A particle in a hexomino

· · · A
B C D E
F · · ·

A to F are unit squares. Bound the lowest eigenvalue λ of the continuum −∇² in the lettered region, with ψ = 0 on its walls. Where is the coarse lower bound's slack?

Bounds are rounded outwards (lower ones down, upper ones up). Gaps come from the printed bounds.

Enlarging the region lowers λ, so the enclosing 4×3 box gives λ ≥ π²(1/16 + 1/9) ≥ 1.713. Rounding it into a disc of the same area 6 also lowers it (Faber–Krahn), so λ ≥ 2.4048²π/6 ≥ 3.028. Along a wall-to-wall chord of length ℓ, the kinetic energy is at least π²/ℓ² per unit probability. Summed over the axis-parallel chords through a point, 1/ℓ² is 1/16 + 1/4 = 5/16 in B and E; 1/16 + 1 = 17/16 in C and D; 1/4 + 1 = 5/4 in A and F. So λ ≥ 5π²/16 ≥ 3.084.

The inscribed 4×1 rectangle BCDE gives λ ≤ 17π²/16 ≤ 10.49. A better trial state mixes the normalized ground states of three rectangles, each extended by zero: u₁ on BCDE (4×1, level 10.49), u₂ on AE (1×2, level 12.34) and u₃ on BF (1×2, level 12.34). Where they overlap, (∫uᵢuⱼ, ∫∇uᵢ·∇uⱼ) is (0.144, 0.445) for u₁u₂ and u₁u₃. These are rounded to the safe side, and ψ = 5u₁ + 2u₂ + 2u₃ has ∫ψ² ≥ 38.76 and ∫|∇ψ|² ≤ 378.77, so λ ≤ 9.773.

Hersch's method gives each shared edge its own number p, and adds p∫ψ² over that edge to the energy on one side and −p∫ψ² on the other, which changes nothing in total. Each square then separates into intervals with these Robin coefficients at their ends (∞ at walls), and λ is at least the lowest square's level. The table gives each interval's two coefficients and its ground state, with rounded constants and coordinates measured within the square, and adds up the exact levels, each rounded down.

square | x ends: ground state | y ends: ground state | level ≥
A | (∞, ∞): sin(πx) | (−1.4, ∞): sinh(1.14(1−y)) | 9.86 − 1.31 = 8.55
B | (∞, 0.9): sin(1.99x) | (1.4, ∞): sin(2.15(1−y)) | 3.97 + 4.61 = 8.58
C | (−0.9, 0): cosh(1.12(1−x)) | (∞, ∞): sin(πy) | −1.25 + 9.86 = 8.61
D | (0, −0.9): cosh(1.12x) | (∞, ∞): sin(πy) | −1.25 + 9.86 = 8.61
E | (0.9, ∞): sin(1.99(1−x)) | (∞, 1.4): sin(2.15y) | 3.97 + 4.61 = 8.58
F | (∞, ∞): sin(πx) | (∞, −1.4): sinh(1.14y) | 9.86 − 1.31 = 8.55

Hence λ ≥ 8.55, set by A and F. Subdividing tightens this. Each row below uses the optimal p on its grid for the lower bound, and Rayleigh–Ritz with piecewise biquadratic functions for the upper one. Graded parts grow as 1:3:5:… from both ends.

parts per side | numbers p | functions | lower | upper | gap/upper | time
1 | 5 | 11 | 8.60 | 9.45 | 9.0% | 6 ms
2 equal | 34 | 69 | 8.78 | 9.31 | 5.7% | 10 ms
4 equal | 164 | 329 | 8.99 | 9.24 | 2.7% | 20 ms
8 equal | 712 | 1425 | 9.11 | 9.22 | 1.2% | 60 ms
8 graded | 712 | 1425 | 9.155 | 9.206 | 0.55% | 60 ms
16 graded | 2960 | 5921 | 9.189 | 9.204 | 0.16% | 0.3 s

The certificate's 8.55 closes 89% of the gap between the chords' 3.084 and the upper bound 9.204.

With undivided squares, the best p makes all 6 levels equal, and their Lagrange multipliers act as probabilities. On the best trial state the 6 inequalities have a total slack of 9.204 − 8.60 ≈ 0.60. The shares, uncertified, are:

square | multiplier | trial probability | slack
B, E (each) | 24.1% | 24.0% | 37.9%
C, D (each) | 17.9% | 19.7% | 6.9%
A, F (each) | 8.0% | 6.3% | 5.2%